Bounds on the spin states of a dimer of σ-, π- and δ-bonded ions with 14 electrons

The cluster has eight orbitals and 14 electrons, with model parameters in eV:
- ion A: orbitals σ, π, π′ and δ at ε = 0; U = 2.5, J = 0.5
- ion B: orbitals σ, π, π′ and δ at ε = −0.5; U = 2.5, J = 0.5
Each atom has Σ εᵢnᵢ + U Σ nᵢ↑nᵢ↓, plus Kanamori's (U − 5J/2)nᵢnⱼ − 2J Sᵢ·Sⱼ + J(c†ᵢ↑c†ᵢ↓cⱼ↓cⱼ↑ + h.c.) for each pair of its orbitals. The hopping −t Σσ (c†ᵢσ cⱼσ + h.c.) has t = 1.2 for A(σ)–B(σ); t = 0.6 for A(π)–B(π) and A(π′)–B(π′); t = 0.15 for A(δ)–B(δ).

E(S) is this finite model's lowest energy with total spin S, measured from 56.5 eV, the rounded minimum without hopping. Which spin is lowest, and how much of the Hilbert space does a proof need?

Bounds are rounded outwards (lower ones down, upper ones up, after a tiny safety margin that can shift even round values). Differences and percentages come from the printed numbers.

Write n(s) for an atom with n electrons and spin s. The atomic multiplets used below are
- A: 6(1) at 21; 6(0) at 22 and 24; 7(1/2) at 30; 8(0) at 40
- B: 6(1) at 18; 6(0) at 19 and 21; 7(1/2) at 26.5; 8(0) at 36

Sort the states of spin S into classes by the multiplet on each atom. If a state's parts have lengths xₖ, then ⟨H⟩ ≥ Σ fₖxₖ² − 2Σ τₖₗxₖxₗ, where fₖ is class k's atomic energy and τₖₗ, for l < k, is the norm of the hopping between two classes. So this comparison matrix's lowest eigenvalue bounds E(S) from below. H also conserves the parity of the electron count in each of {A(σ), B(σ)}, {A(π), B(π)}, {A(π′), B(π′)} and {A(δ), B(δ)}, so each parity sector can have its own matrix, and E(S) is at least the least of their bounds. Numerically a lowest state lies in (even, even, even, even) for S = 0 and (odd, odd, even, even) for S = 1. There the matrix has five classes for S = 0 and three classes for S = 1.

class | A B | f | τ to earlier rows, S = 0 | τ to earlier rows, S = 1 | x² at the bound, S = 0 | true weight
1 | 7(1/2) 7(1/2) | 0 | – | – | 0.699 | 0.702
2 | 6(1) 8(0) | 0.5 | no such state | 1.34 to 1 | – | –
3 | 6(0) 8(0) | 1.5 | 1.52 to 1 | no such state | 0.160 | 0.172
4 | 8(0) 6(1) | 1.5 | no such state | 1.34 to 1 | – | –
5 | 8(0) 6(0) | 2.5 | 1.52 to 1 | no such state | 0.092 | 0.097
6 | 6(0) 8(0) | 3.5 | 1.04 to 1 | no such state | 0.029 | 0.017
7 | 8(0) 6(0) | 4.5 | 1.04 to 1 | no such state | 0.020 | 0.012

With their entries unrounded, the matrices' lowest eigenvalues are at least −1.666 and −1.501. Next, keep all states below a cut in f. Alone they give an upper bound. Keeping their coupling to the rest, whose own block is replaced by floors from its comparison matrix, gives a lower bound. For S = 0 the cuts keep 16 and 34 of 36 states. The last row is a verified diagonalization, and the others took 0.07 s in all.

method | E(0) | E(1)
classes by charge alone | ≥ −1.622 | ≥ −1.501
classes by multiplet | ≥ −1.666 | ≥ −1.501
classes by multiplet and parity | ≥ −1.666 | ≥ −1.501
cut at 1 eV | [−1.525, 0.001] | [−1.412, −1.114]
cut at 3 eV | [−1.525, −1.386] | [−1.412, −1.411]
all states | [−1.5242, −1.5241] | [−1.4115, −1.4114]

For S = 0 the multiplet bound in the sector shown misses the last row's upper end by 0.1419 eV, or 9.3% of |E(0)|, which measures the gain from hopping. Making the true state's couplings between classes all negative changes nothing, so the slack comes from its parts not attaining the norms and floors. Finer classes needn't help: for S = 0, splitting the charge classes by multiplet lowers the bound. The ground state is a singlet, and the triplet is 112.6 to 112.8 meV higher. Given its upper bound, the rows down to classes by charge alone already exclude the other spin shown.

With every hopping scaled, the bound by multiplet and parity and a numerical eigenvector give these brackets.

factor | E(0) | E(1) | width/|E(0)|
0.25 | [−0.173, −0.156] | [−0.222, −0.206] | 11%
0.5 | [−0.583, −0.530] | [−0.616, −0.577] | 10%
1.5 | [−2.866, −2.628] | [−2.421, −2.281] | 9.1%
2 | [−4.109, −3.772] | [−3.353, −3.163] | 8.9%